Casimir bounds for a Heisenberg magnet on an infinite decorated chain of four sites per cell

Site i has spin sᵢ and spin vector Sᵢ (ħ = 1). H is the sum of h over all shifts of the site numbers by multiples of 4. Enclose the ground-state energy per cell, e₀, for
  (a) h = S₁·S₃ + S₁·S₄ + S₁·S₆ + S₂·S₃ + S₃·S₄, with all spins 1/2
  (b) h = 2S₁·S₃ − S₁·S₄ + S₁·S₆ + S₂·S₃ + 2S₃·S₄, with all spins 1
  (c) h = 2S₁·S₃ + S₁·S₄ + S₁·S₆ + 2S₂·S₃ + S₃·S₄, with spin 1 on sites 1 and 4; 1/2 on sites 2 and 3
  (d) h = 2S₁·S₃ + 2S₁·S₄ + S₁·S₆ + S₂·S₃ + 2S₃·S₄, with spin 1/2 on sites 1, 2 and 4; 5/2 on site 3

Bounds are rounded outwards (lower ones down, upper ones up). Percentages come from the rounded numbers as printed.

(a) Giving each term its own lowest eigenvalue, e₀ ≥ −15/4. Larger blocks can do better, and the addition of angular momenta solves some of them. Translates of a term count as the same term.

If the spins of two groups of sites add up to p ≥ q, the scalar product of their spin vectors is at least −q(p + 1). Allowing stars (a site with some of its neighbours), write h as the sum of the left sides in
  S₁·(S₄ + S₆) ≥ −(1/2)·2 = −1
  S₃·(S₁ + S₂ + S₄) ≥ −(1/2)·(5/2) = −5/4
So e₀ ≥ −9/4 = −2.25.

Over all pairs of a group with total spin S, Σ Sᵢ·Sⱼ = [S(S+1) − Σ sᵢ(sᵢ+1)]/2. Allowing fully connected groups, write h as the sum of the left sides in
  S₆·(S₁ + S₇) ≥ −1
  S₁·S₃ + S₁·S₄ + S₃·S₄ ≥ (3/4 − 3·(3/4))/2 = −3/4
So e₀ ≥ −7/4 = −1.75.

For an upper bound, take the state, repeated every four sites, with
  the singlets S₁·S₄ = S₂·S₃ = −3/4
A bond between separate factors of the state gives ⟨Sᵢᶻ⟩⟨Sⱼᶻ⟩. This gives ⟨h⟩ = −3/4 − 3/4 = −3/2 = −1.5.

Hence −1.75 ≤ e₀ ≤ −1.5, a gap of 17% of the trial energy's depth below the spectrum's mean (at 0). A ring of 12 sites gives −1.650 (uncertified).

(b) Term by term, e₀ ≥ −13.

Allowing stars, write h as the sum of the left sides in
  −S₁·S₄ ≥ −1
  S₃·S₄ ≥ −1·2 = −2
  S₁·(S₃ + S₆) ≥ −1·3 = −3
  S₃·(S₁ + S₂ + S₄) ≥ −1·4 = −4
The shared terms add up: 1 + 1 = 2 for S₃·S₄, S₁·S₃. So e₀ ≥ −10. Allowing fully connected groups gains nothing.

For an upper bound, take the state, repeated every four sites, with
  S₁ + S₄ (spin 2) and S₃ + S₆ (spin 2) coupled to spin 0, with scalar product −6
In a group of sites at its largest spin p, Sᵢ acts as sᵢ/p times the group's spin, and an inner bond gives sᵢsⱼ. This gives ⟨h⟩ = 2·(−3/2) − 1 − 3/2 + 2·(−3/2) = −17/2 = −8.5.

Hence −10 ≤ e₀ ≤ −8.5, a gap of 18% of the trial energy's depth below the spectrum's mean (at 0).

(c) Term by term, e₀ ≥ −15/2.

Allowing stars, write h as the sum of the left sides in
  S₂·S₃ ≥ −(1/2)·(3/2) = −3/4
  S₁·(S₃ + S₄ + S₆) ≥ −3
  S₃·(S₁ + S₂ + S₄) ≥ −(1/2)·(7/2) = −7/4
Here 1 + 1 = 2 for S₂·S₃, S₁·S₃. So e₀ ≥ −11/2 = −5.5.

Allowing fully connected groups, write h as the sum of the left sides in
  S₆·(S₁ + S₇) ≥ −(1/2)·(5/2) = −5/4
  S₃·(S₁ + S₂) ≥ −5/4
  S₁·S₃ + S₁·S₄ + S₃·S₄ ≥ (3/4 − 2·2 − 3/4)/2 = −2
Here 1 + 1 = 2 for S₂·S₃, S₁·S₃. So e₀ ≥ −9/2 = −4.5.

For an upper bound, take the state, repeated every eight sites, with
  S₃ + S₄ (spin 3/2) and S₁ + S₂ (spin 3/2) coupled to spin 0, with scalar product −15/4
  S₅ + S₆ (spin 3/2) and S₇ + S₈ (spin 3/2) coupled to spin 0, with scalar product −15/4
Two cells give e₀ ≤ [2·(−5/6) − 5/3 + 2·(−5/12) + 1/2 + 2·(−5/6) − 5/3 + 2·(−5/12) + 1/2]/2 = −11/3 ≤ −3.6666.

Hence −4.5 ≤ e₀ ≤ −3.6666, a gap of 23% of the trial energy's depth below the spectrum's mean (at 0).

(d) Term by term, e₀ ≥ −11.

Allowing stars, write h as the sum of the left sides in
  S₁·(S₃ + S₄ + S₆) ≥ −(1/2)·(9/2) = −9/4
  S₃·(S₁ + S₂ + S₄) ≥ −(3/2)·(7/2) = −21/4
  S₄·(S₁ + S₃) ≥ −(1/2)·4 = −2
Here 1 + 1 = 2 for S₁·S₃, S₁·S₄, S₃·S₄. So e₀ ≥ −19/2 = −9.5.

Allowing fully connected groups, write h as the sum of the left sides in
  S₆·(S₁ + S₇) ≥ −2
  2[S₁·S₃ + S₁·S₄ + S₃·S₄] ≥ 2(15/4 − 2·(3/4) − 35/4)/2 = −13/2
So e₀ ≥ −17/2 = −8.5.

For an upper bound, take the state, repeated every eight sites, with
  S₃ and S₁ + S₂ + S₄ (spin 3/2) coupled to spin 1 up, with scalar product −21/4 and ⟨S₁ᶻ⟩ = ⟨S₂ᶻ⟩ = ⟨S₄ᶻ⟩ = −1/4, ⟨S₃ᶻ⟩ = 7/4
  S₇ and S₅ + S₆ + S₈ (spin 3/2) coupled to spin 1 down, with scalar product −21/4 and ⟨S₅ᶻ⟩ = ⟨S₆ᶻ⟩ = ⟨S₈ᶻ⟩ = 1/4, ⟨S₇ᶻ⟩ = −7/4
The moments follow from a rule: if spins p and q are coupled to total spin S with Sᶻ = S, the first has the mean z component [S(S+1) + p(p+1) − q(q+1)]/(2S + 2). Two cells give e₀ ≤ [2·(−7/4) + 2·(1/4) + (−1/4)·(1/4) − 7/4 + 2·(−7/4) + 2·(−7/4) + 2·(1/4) + (1/4)·(−1/4) − 7/4 + 2·(−7/4)]/2 = −133/16 = −8.3125.

Hence −8.5 ≤ e₀ ≤ −8.3125, a gap of 2.3% of the trial energy's depth below the spectrum's mean (at 0).